3-state Potts model on the simple cubic lattice, with J₁, J₂, J₃, J₄ and J₆

The infinite simple cubic lattice consists of the integer points (x, y, z), with metric R² = x² + y² + z². Each site has one of 3 colours s, and H = Σ J δ(sᵢ, sⱼ), counting each pair once, with couplings labelled by symmetry class.

class | R² | example | pairs per site
1 | 1 | (0,0,0) to (1,0,0) | 3
2 | 2 | (0,0,0) to (1,1,0) | 6
3 | 3 | (0,0,0) to (1,1,1) | 4
4 | 4 | (0,0,0) to (2,0,0) | 3
6 | 6 | (0,0,0) to (2,1,1) | 12

Bound the ground-state energy per site, E₀, for (J₁, J₂, J₃, J₄, J₆) = (5, 1, 2, 2, 1), (3, 2, 1, 1, 3), (4, −2, 2, −2, 1), (3, 2, 1, −2, 1), (3, 1, −1, −2, 1) and (12, 2, 2, 1, −2).

With spatial averages P = ⟨δ(sᵢ, sⱼ)⟩, the energy per site is E = 3J₁P₁ + 6J₂P₂ + 4J₃P₃ + 3J₄P₄ + 12J₆P₆. An inequality that holds in every state of a small cluster can be averaged over all the cluster's symmetry images. That makes it a linear constraint on these moments in any configuration, periodic or not. Below, a, b, c, … are the values on a cluster's sites, in order, and brackets give the classes of their pairs. Each step adds a constraint that the last optimum violates, and minimizes E again. The steps were picked from a wider search, with the final certificate known.

For (5, 1, 2, 2, 1), E = 15P₁ + 6P₂ + 8P₃ + 6P₄ + 12P₆. Term by term, E ≥ 0 at the moments (P₁, P₂, P₃, P₄, P₆) = (0, 0, 0, 0, 0).
On the tetrahedron a (0,0,0), b (1,0,0), c (0,1,0), d (−1,−1,1) [ab, ac in class 1; bc in 2; ad in 3; bd, cd in 6], unit weights give ⟨Σ N²⟩ = 4 + 4P₁ + 2P₂ + 2P₃ + 4P₆ ≥ 4+1+1, or L₁ = −1 + 2P₁ + P₂ + P₃ + 2P₆ ≥ 0. Here N is the total weight of the sites of one colour, and 3 integers with a given sum have the least Σ N² when as equal as possible. It was −1 at the last optimum; now linear programming gives E ≥ 6 at (0, 0, 0, 0, 1/2).
On the tetrahedron a (−1,0,0), b (1,0,0), c (0,−1,1), d (0,1,1) [ac, ad, bc, bd in 3; ab, cd in 4], unit weights give ⟨Σ N²⟩ = 4 + 8P₃ + 4P₄ ≥ 4+1+1, or L₂ = −1 + 4P₃ + 2P₄ ≥ 0. It was −1; now E ≥ 13/2 at (0, 0, 1/4, 0, 3/8).
On the square a (0,0,0), b (1,0,0), c (0,1,0), d (1,1,0) [ab, ac, bd, cd in 1; ad, bc in 2], unit weights give ⟨Σ N²⟩ = 4 + 8P₁ + 4P₂ ≥ 4+1+1, or L₃ = −1 + 4P₁ + 2P₂ ≥ 0. It was −1, but (0, 1/2, 1/4, 0, 1/8) still reaches 13/2.
On the tetrahedron a (2,0,−1), b (0,−1,0), c (0,1,0), d (2,0,1) [ad, bc in 4; ab, ac, bd, cd in 6], unit weights give ⟨Σ N²⟩ = 4 + 4P₄ + 8P₆ ≥ 4+1+1, or L₄ = −1 + 2P₄ + 4P₆ ≥ 0. It was −1/2; now E ≥ 22/3 at (0, 1/2, 1/6, 1/6, 1/6).
On the tetrahedron a (0,−1,0), b (0,1,0), c (1,0,1), d (2,0,1) [cd in 1; ac, bc in 3; ab in 4; ad, bd in 6], unit weights give ⟨Σ N²⟩ = 4 + 2P₁ + 4P₃ + 2P₄ + 4P₆ ≥ 4+1+1, or L₅ = −1 + P₁ + 2P₃ + P₄ + 2P₆ ≥ 0. It was −1/6; now E ≥ 47/6 at (1/6, 1/6, 1/6, 1/6, 1/6).
On a (0,0,0), b (1,0,0), c (2,0,0), d (0,1,1), e (1,1,1) [ab, bc, de in 1; ad, be in 2; ae, bd, ce in 3; ac in 4; cd in 6], unit weights give ⟨Σ N²⟩ = 5 + 6P₁ + 4P₂ + 6P₃ + 2P₄ + 2P₆ ≥ 4+4+1, or L₆ = −2 + 3P₁ + 2P₂ + 3P₃ + P₄ + P₆ ≥ 0. It was −1/3; now E ≥ 175/22 at (1/22, 9/22, 5/22, 5/22, 3/22).
On a (0,1,0), b (2,1,0), c (1,2,0), d (0,0,1), e (2,0,1), f (1,1,1), g (1,2,2) [ac, ad, af, bc, be, bf, cf, df, ef, fg in 2; ab, cg, de in 4; ae, ag, bd, bg, cd, ce, dg, eg in 6], weights 1, 1, 1, 1, 1, −1, 1 give ⟨Σ N²⟩ = 7 − 4P₂ + 6P₄ + 16P₆ ≥ 4+4+1, or L₇ = −1 − 2P₂ + 3P₄ + 8P₆ ≥ 0. It was −1/22; now E ≥ 8 at (0, 1/2, 1/4, 0, 1/4).
The certificate is E − 8 = 2L₃ + L₅ + 2L₆ + L₇, in which no term is negative. From above, a search of periodic cells suggests colour 1 where x + y − z ≡ 0 mod 3; colour 2 for 1; otherwise colour 3 (3-site cell). Per cell 0 of 9, 9 of 18, 3 of 12, 0 of 9 and 9 of 36 pairs are alike, which matches the optimum, so E₀ = 8.
Relative to the ordering energy (a uniformly random configuration’s energy minus this one’s), 47/3 − 8 = 23/3, the gap went 104%, 26%, 20%, 20%, 8.7%, 2.2%, 0.59%, 0, and dropping one constraint reopens it to 5.6% (L₃), 0.57% (L₅), 2.2% (L₆) or 0.59% (L₇). For general couplings the multipliers are 3J₂ + J₃ − 9J₄ + 15J₆ on L₃, 5J₃ − 18J₄ + 27J₆ on L₅, 12J₄ − 2J₃ − 18J₆ on L₆, 3J₄ − J₃ − 3J₆ on L₇ and 3J₁ − 12J₂ − 3J₃ + 18J₄ − 33J₆ on P₁. Varying J₆ alone, the proof holds for 26/27 ≤ J₆ ≤ 1.

For (3, 2, 1, 1, 3), E = 9P₁ + 12P₂ + 4P₃ + 3P₄ + 36P₆. With L₁ to L₇, E ≥ 23/4 at (1/4, 0, 1/2, 1/2, 0).
On the tetrahedron a (−1,−1,−1), b (1,0,0), c (0,1,0), d (0,0,1) [bc, bd, cd in 2; ab, ac, ad in 6], unit weights give ⟨Σ N²⟩ = 4 + 6P₂ + 6P₆ ≥ 4+1+1, or L₈ = −1 + 3P₂ + 3P₆ ≥ 0. It was −1; now E ≥ 101/12 at (1/12, 1/3, 1/2, 5/9, 0).
On the tetrahedron a (0,1,−1), b (0,0,0), c (2,0,0), d (1,2,1) [ab in 2; bc in 4; ac, ad, bd, cd in 6], unit weights give ⟨Σ N²⟩ = 4 + 2P₂ + 2P₄ + 8P₆ ≥ 4+1+1, or L₉ = −1 + P₂ + P₄ + 4P₆ ≥ 0. It was −1/9; now E ≥ 35/4 at (1/12, 1/3, 1/2, 2/3, 0).
On a (−1,−1,−1), b (0,0,0), c (1,0,0), d (0,1,0), e (0,0,1) [bc, bd, be in 1; cd, ce, de in 2; ab in 3; ac, ad, ae in 6], unit weights give ⟨Σ N²⟩ = 5 + 6P₁ + 6P₂ + 2P₃ + 6P₆ ≥ 4+4+1, or L₁₀ = −2 + 3P₁ + 3P₂ + P₃ + 3P₆ ≥ 0. It was −1/4; now E ≥ 9 at (1/3, 1/3, 0, 2/3, 0).
On a (0,0,−1), b (1,0,0), c (0,1,0), d (1,1,0), e (2,1,0), f (1,2,0), g (0,0,1) [bd, cd, de, df in 1; ab, ac, bc, be, bg, cf, cg, ef in 2; ad, dg in 3; ag, bf, ce in 4; ae, af, eg, fg in 6], weights 1, −1, −1, 1, 2, 2, 1 give ⟨Σ N²⟩ = 13 + 4P₁ − 6P₂ + 4P₃ − 6P₄ + 16P₆ ≥ 4+4+1, or L₁₁ = 2 + 2P₁ − 3P₂ + 2P₃ − 3P₄ + 8P₆ ≥ 0. It was −1/3; now E ≥ 37/4 at (1/4, 1/3, 1/4, 2/3, 0).
On a (0,0,−1), b (1,1,0), c (2,1,0), d (1,2,0), e (0,0,1), with [ab] for δ(a, b), add these lines, whose means follow the arrows:
  2([bc] + [bd]) → 4P₁
  2[cd] → 2P₂
  [ab] + [be] → 2P₃
  [ae] → P₄
  2([ac] + [ad] + [ce] + [de]) → 8P₆
Over 3⁵ states the least sum is 3, so L₁₂ = −3 + 4P₁ + 2P₂ + 2P₃ + P₄ + 8P₆ ≥ 0. It was −1/6; now E ≥ 19/2 at (1/6, 1/3, 1/2, 2/3, 0).
The certificate is E − 19/2 = (3/2)L₈ + (3/2)L₉ + L₁₀ + (3/2)L₁₂ + (21/2)P₆. Take colour 1 where 3x + 3y + z ≡ 0, 1 mod 6; colour 2 for 2, 3; otherwise colour 3 (6-site cell). Per cell 3 of 18, 12 of 36, 12 of 24, 12 of 18 and 0 of 72 pairs are alike, which matches the optimum, so E₀ = 19/2.
Relative to the ordering energy, 64/3 − 19/2 = 71/6, the gap went 32%, 9.2%, 6.3%, 4.2%, 2.1%, 0, and dropping one constraint reopens it to 4.2% (L₈), 1.4% (L₉), 0.70% (L₁₀) or 2.1% (L₁₂). As P₁ = 1/6 − (5/6)L₈ + (1/2)L₉ + L₁₀ − (1/2)L₁₂ + (3/2)P₆, any configuration within ε of E₀ has 1/6 − (5/9)ε ≤ P₁ ≤ 1/6 + ε.

For (4, −2, 2, −2, 1), E = 12P₁ − 12P₂ + 8P₃ − 6P₄ + 12P₆. With L₁ to L₁₂, E ≥ −12 at (0, 1, 0, 1, 1/2).
On (1,0,0), (2,1,0), (0,0,1) [ab, ac in 2; bc in 6], weights −1, 1, 1 give ⟨Σ N²⟩ = 3 − 4P₂ + 2P₆ ≥ 1, or L₁₃ = 1 − 2P₂ + P₆ ≥ 0. It was −1/2; now E ≥ −126/13 at (0, 9/13, 0, 1, 5/13).
On (0,0,0), (2,0,0), (0,1,1) [ac in 2; ab in 4; bc in 6], weights −1, 1, 1 give ⟨Σ N²⟩ = 3 − 2P₂ − 2P₄ + 2P₆ ≥ 1, or L₁₄ = 1 − P₂ − P₄ + P₆ ≥ 0. It was −4/13; now E ≥ −42/5 at (0, 3/5, 0, 3/5, 1/5).
On the parallelogram a (−1,0,0), b (0,0,0), c (0,1,1), d (1,1,1) [ab, cd in 1; bc in 2; ac, bd in 3; ad in 6], unit weights give ⟨Σ N²⟩ = 4 + 4P₁ + 2P₂ + 4P₃ + 2P₆ ≥ 4+1+1, or L₁₅ = −1 + 2P₁ + P₂ + 2P₃ + P₆ ≥ 0. It was −1/5; now E ≥ −8 at (0, 2/3, 0, 2/3, 1/3).
The certificate is E + 8 = 4L₁₃ + 6L₁₄ + 2L₁₅ + 8P₁ + 4P₃. Take colour 1 where 3x + 3y + 2z ≡ 0, 1 mod 6; colour 2 for 2, 3; otherwise colour 3 (6-site cell). Per cell 0 of 18, 24 of 36, 0 of 24, 12 of 18 and 24 of 72 pairs are alike, which matches the optimum, so E₀ = −8.
Relative to the ordering energy, 14/3 + 8 = 38/3, the gap went 32%, 13%, 3.2%, 0, and dropping one constraint reopens it to 11% (L₁₃), 13% (L₁₄) or 3.2% (L₁₅). The simpler choice of colour 1 where x + y + z ≡ 0 mod 2; otherwise colour 2 (2-site cell) has moments (0, 1, 0, 1, 1), so the certificate's nonzero term is L₁₅ = 1, and it lies 2·1 = 2 above the lower bound.

For (3, 2, 1, −2, 1), E = 9P₁ + 12P₂ + 4P₃ − 6P₄ + 12P₆. With L₁ to L₁₅, E ≥ 1 at (1/3, 0, 0, 1, 1/3).
On the regular tetrahedron a (0,0,0), b (1,1,0), c (1,0,1), d (0,1,1) [all pairs in class 2], unit weights give ⟨Σ N²⟩ = 4 + 12P₂ ≥ 4+1+1, or L₁₆ = −1 + 6P₂ ≥ 0. It was −1, but (1/3, 1/6, 0, 1, 1/6) still reaches 1.
On a (0,0,0), b (1,0,0), c (0,1,0), d (1,1,0), e (0,0,1), f (1,0,1), g (0,1,1) [ab, ac, ae, bd, bf, cd, cg, ef, eg in 1; ad, af, ag, bc, be, ce, df, dg, fg in 2; bg, cf, de in 3], unit weights give ⟨Σ N²⟩ = 7 + 18P₁ + 18P₂ + 6P₃ ≥ 9+4+4, or L₁₇ = −5 + 9P₁ + 9P₂ + 3P₃ ≥ 0. It was −1/2; now E ≥ 3/2 at (7/18, 1/6, 0, 1, 1/6).
On the cube a (0,0,0), b (1,0,0), c (0,1,0), d (1,1,0), e (0,0,1), f (1,0,1), g (0,1,1), k (1,1,1) [ab, ac, ae, bd, bf, cd, cg, dk, ef, eg, fk, gk in 1; ad, af, ag, bc, be, bk, ce, ck, df, dg, ek, fg in 2; ak, bg, cf, de in 3], unit weights give ⟨Σ N²⟩ = 8 + 24P₁ + 24P₂ + 8P₃ ≥ 9+9+4, or L₁₈ = −7 + 12P₁ + 12P₂ + 4P₃ ≥ 0. It was −1/3; now E ≥ 7/4 at (5/12, 1/6, 0, 1, 1/6).
The certificate is E − 7/4 = (5/2)L₈ + (9/2)L₁₄ + (3/4)L₁₈ + P₃ + (3/2)(1 − P₄). Take colour 1 at (0,0,0), (1,0,0); colour 2 at (0,0,1), (1,0,1), (0,1,1); otherwise colour 3, with periods (2,0,0), (0,2,0), (0,0,2) (8-site cell). Per cell 10 of 24, 8 of 48, 0 of 32, 24 of 24 and 16 of 96 pairs are alike, which matches the optimum, so E₀ = 7/4.
Relative to the ordering energy, 31/3 − 7/4 = 103/12, the gap went 8.7%, 8.7%, 2.9%, 0, and dropping one constraint reopens it to 5.8% (L₈), 5.4% (L₁₄) or 2.9% (L₁₈). For general couplings the multipliers are (2J₂ + 4J₆ − J₁)/2 on L₈, (3J₁ − 6J₂ + 12J₆)/2 on L₁₄, J₁/4 on L₁₈, 4J₃ − J₁ on P₃ and (6J₂ − 3J₁ − 6J₄ − 12J₆)/2 on (1 − P₄). Varying J₂ alone, the proof holds for 3/2 ≤ J₂ ≤ 7/2.

For (3, 1, −1, −2, 1), E = 9P₁ + 6P₂ − 4P₃ − 6P₄ + 12P₆. With L₁ to L₁₈, E ≥ −11/2 at (1/6, 1/6, 1, 1, 1/6).
The certificate is E + 11/2 = (9/4)L₃ + (9/4)L₈ + (21/4)L₁₄ + 4(1 − P₃) + (3/4)(1 − P₄). Take colour 1 at (0,0,0); colour 2 at (0,0,1); otherwise colour 3, with periods (1,1,1), (1,−1,1), (−1,1,1) (4-site cell). Per cell 2 of 12, 4 of 24, 16 of 16, 12 of 12 and 8 of 48 pairs are alike, which matches the optimum, so E₀ = −11/2.
Relative to the ordering energy, 17/3 + 11/2 = 67/6, dropping one constraint reopens the gap to 9.0% (L₃), 9.0% (L₈) or 16% (L₁₄). As P₁ = 1/6 + (1/4)L₃ − (1/12)L₈ + (1/4)L₁₄ − (1/4)(1 − P₄), any configuration within ε of E₀ has 1/6 − (1/3)ε ≤ P₁ ≤ 1/6 + (1/9)ε.

For (12, 2, 2, 1, −2), E = 36P₁ + 12P₂ + 8P₃ + 3P₄ − 24P₆. With L₁ to L₁₈, E ≥ −16 at (0, 1/2, 1/4, 0, 1).
On (2,1,0), (1,2,0), (0,0,1) [ab in 2; ac, bc in 6], weights 1, 1, −1 give ⟨Σ N²⟩ = 3 + 2P₂ − 4P₆ ≥ 1, or L₁₉ = 1 + P₂ − 2P₆ ≥ 0. It was −1/2; now E ≥ −21/2 at (0, 7/12, 0, 1/2, 19/24).
On a (0,0,0), b (1,1,0), c (2,1,1), d (1,2,1), e (0,0,2) [ab, bc, bd, cd in 2; ae in 4; ac, ad, be, ce, de in 6], weights −1, 1, 1, 1, −1 give ⟨Σ N²⟩ = 5 + 4P₂ + 2P₄ − 10P₆ ≥ 1, or L₂₀ = 2 + 2P₂ + P₄ − 5P₆ ≥ 0. It was −7/24; now E ≥ −77/8 at (0, 7/12, 0, 19/24, 19/24).
On a (0,0,0), b (1,0,0), c (0,1,0), d (1,1,0), e (0,0,1), add:
  2([ab] + [ac] + [ae] + [bd] + [cd]) → 10P₁
  2[ad] + [bc] + [be] + [ce] → 5P₂
  2[de] → 2P₃
Over 3⁵ states the least sum is 3, so L₂₁ = −3 + 10P₁ + 5P₂ + 2P₃ ≥ 0. It was −1/12; now E ≥ −48/5 at (0, 3/5, 0, 4/5, 4/5).
On a (0,0,0), b (1,0,0), c (0,1,0), d (1,1,0), e (0,0,1), f (1,0,1), add:
  2([ab] + [ac] + [ae] + [bd] + [bf] + [cd] + [ef]) → 14P₁
  [ad] + [af] + [bc] + [be] + [ce] + [df] → 6P₂
  2([cf] + [de]) → 4P₃
Over 3⁶ states the least sum is 4, so L₂₂ = −2 + 7P₁ + 3P₂ + 2P₃ ≥ 0. It was −1/5; now E ≥ −19/2 at (0, 2/3, 0, 5/6, 5/6).
The certificate is E + 19/2 = (9/2)L₁₉ + 3L₂₀ + (1/2)L₂₂ + (65/2)P₁ + 7P₃. Take colour 1 at (0,0,0), (0,1,1); colour 2 at (1,0,1), (0,0,2); otherwise colour 3, with periods (2,0,0), (0,2,0), (1,1,2) (8-site cell). Per cell 0 of 24, 32 of 48, 0 of 32, 20 of 24 and 80 of 96 pairs are alike, which matches the optimum, so E₀ = −19/2.
Relative to the ordering energy, 35/3 + 19/2 = 127/6, the gap went 31%, 4.7%, 0.59%, 0.47%, 0, and dropping one constraint reopens it to 1.4% (L₁₉), 4.7% (L₂₀) or 0.47% (L₂₂). The simpler choice of colour 1 where x + y + z ≡ 0 mod 2; otherwise colour 2 (2-site cell) has moments (0, 1, 0, 1, 1), so the certificate's nonzero term is L₂₂ = 1, and it lies (1/2)·1 = 1/2 above the lower bound.

The searches whose results were kept took 0.4 s, with candidate clusters and inequalities already listed.